Density-matrix conditions for bicyclo[3.1.0]hexatriene in the Hubbard model

The molecule is C₆H₄, with the SMILES C1=CC2=CC2=C1. Its six carbons, numbered in that order, have one π orbital each, and the seven bonds are 1–2–3–4–5–6, 1–6 and 3–5. The Hamiltonian is H = −t Σ hᵢⱼ + U Σ nᵢ↑nᵢ↓, where hᵢⱼ = Σσ (c†ᵢσ cⱼσ + h.c.) hops along a bond. Here t = 1 and U = 2, so energies are in units of t.

We bound E₀, the lowest energy of this finite lattice model with six π electrons and any spin, by minimizing ⟨H⟩ under conditions that every two-electron density matrix obeys. The dual solutions are verified in interval arithmetic.

Bounds are rounded outwards (lower ones down, upper ones up, after a tiny safety margin that can shift even round values). Gaps, gains and their percentages come from the printed numbers.

The Hückel levels are −2.438, −1.139, −0.618, 0.820, 1.618 and 1.757, so six free electrons close a shell below a gap of 1.438. The best determinant found gives E₀ ≤ −5.3167 and a Lanczos vector of spin 0 over 400 determinants gives E₀ ≤ −5.6792, a correlation energy of 0.3625.

Averaged over spin rotations and the symmetry (2↔6, 3↔5), the one- and two-electron density matrices have 204 distinct entries, which fix ⟨H⟩ and are tied by ⟨Σnᵢ⟩ = 6 and ⟨c†c(Σnᵢ − 6)⟩ = 0. Condition D asks for ⟨A†A⟩ ≥ 0 for every combination A of products cc, which gives blocks of 21 singlet and 15 triplet pairs. Alone, it lets all 15 electron pairs take the ground state of two electrons with the one-body terms divided by 5. That energy is at least −0.8422 for a singlet and −0.7154 for a triplet, so E₀ ≥ 15×(−0.8422) = −12.6330. This puts 5.36 electrons in one orbital.

Q does the same for c†c†, and G for c†c less a constant, with 36 charge and 36 spin operators. T1 and T2 ask for ⟨A†A + AA†⟩ ≥ 0 with A made of ccc or of c†cc, in which three-electron terms cancel; T2 has 216 spin-½ and 90 spin-3/2 operators. Symmetry splits the blocks further.

conditions | largest block | seconds | E₀ ≥ | gap/correlation energy
DQ | 13 | 0.1 | −6.272 | 164%
DG | 20 | 0.3 | −5.781 | 28%
DQG | 20 | 0.3 | −5.7575 | 22%
DQG + T1 | 36 | 0.6 | −5.6932 | 3.9%
DQG + T2 terms within a bond | 25 | 0.4 | −5.7575 | 22%
DQG + T2 terms on any two atoms | 52 | 0.5 | −5.7226 | 12%
DQG + T1 + T2 | 112 | 3.2 | −5.6842 | 1.4%

The optima found violate the missing conditions by these lowest eigenvalues, for A with a unit vector of coefficients over distinct products of spin orbitals.

optimum | Q (singlet, triplet) | G (charge, spin) | T1 (spin ½, 3/2) | T2 (spin ½, 3/2)
D | −1.9, −1.9 | −2.2, −11 | −2.0, −2.0 | −11, −11
DQ | imposed | −0.20, −0.20 | −0.077, −0.034 | −0.26, −0.20
DG | −0.032, −0.0029 | imposed | −0.029, −0.011 | −0.041, −0.019
DQG | imposed | imposed | −0.014, −0.010 | −0.021, −0.013
DQG + T1 | imposed | imposed | imposed | −0.0022, −0.0013

A most violated T2 operator at the DQG optimum has 1%, 41% and 58% of its weight on one, two and three atoms. Of the 0.0733 that T1 and T2 gain together, T1 alone brings 88% and T2 within bonds 0%. Taking one block out of DQG lowers its unrounded bound by 0.139 for G's spin block, 0.058 for G's charge block, 0.019 for Q's singlets and 0.017 for D's singlets, and by under 0.001 for D's triplets or Q's triplets. Some of the uncertified optimal moments compare with the symmetry-averaged trial state's as follows.

moment | DQ | DQG | all five | trial state
⟨n₁⟩ | 1.018 | 1.025 | 1.028 | 1.028
⟨n₂⟩ | 1.104 | 1.128 | 1.130 | 1.131
⟨n₃⟩ | 0.965 | 0.954 | 0.954 | 0.954
⟨n₄⟩ | 0.845 | 0.811 | 0.803 | 0.802
⟨n₁↑n₁↓⟩ | 0.127 | 0.185 | 0.196 | 0.197
⟨n₂↑n₂↓⟩ | 0.177 | 0.245 | 0.256 | 0.258
⟨n₃↑n₃↓⟩ | 0.103 | 0.154 | 0.168 | 0.170
⟨n₄↑n₄↓⟩ | 0.054 | 0.092 | 0.101 | 0.101
⟨h₁₂⟩ | 1.232 | 1.248 | 1.259 | 1.261
⟨h₂₃⟩ | 1.208 | 1.210 | 1.222 | 1.224
⟨h₃₄⟩ | 1.208 | 1.217 | 1.234 | 1.237
⟨h₃₅⟩ | 0.458 | 0.556 | 0.543 | 0.541
⟨S₁·S₂⟩ | −0.373 | −0.242 | −0.232 | −0.231
⟨S₂·S₃⟩ | −0.375 | −0.223 | −0.214 | −0.213
⟨S₃·S₄⟩ | −0.361 | −0.228 | −0.217 | −0.216
⟨S₃·S₅⟩ | −0.001 | −0.019 | −0.007 | −0.006
natural occupation 2 | 1.931 | 1.935 | 1.946 | 1.950
natural occupation 3 | 1.931 | 1.931 | 1.939 | 1.942
natural occupation 4 | 0.069 | 0.073 | 0.062 | 0.058
natural occupation 5 | 0.069 | 0.055 | 0.048 | 0.046

As U varies, the first three rungs give these lower bounds.

U | best determinant | trial spin | E₀ ≤ | DQ | DG | DQG | last gap/correlation energy
−4 | −15.131 | 0 | −16.095 | −60.001 | −16.335 | −16.298 | 21%
1 | −6.848 | 0 | −6.936 | −7.141 | −6.960 | −6.955 | 22%
2 | −5.3167 | 0 | −5.6792 | −6.272 | −5.781 | −5.7575 | 22%
4 | −2.932 | 0 | −3.811 | −5.115 | −4.146 | −4.068 | 29%
8 | −1.491 | 0 | −2.094 | −3.824 | −2.568 | −2.470 | 62%
16 | −0.748 | 0 | −1.078 | −2.616 | −1.423 | −1.370 | 88%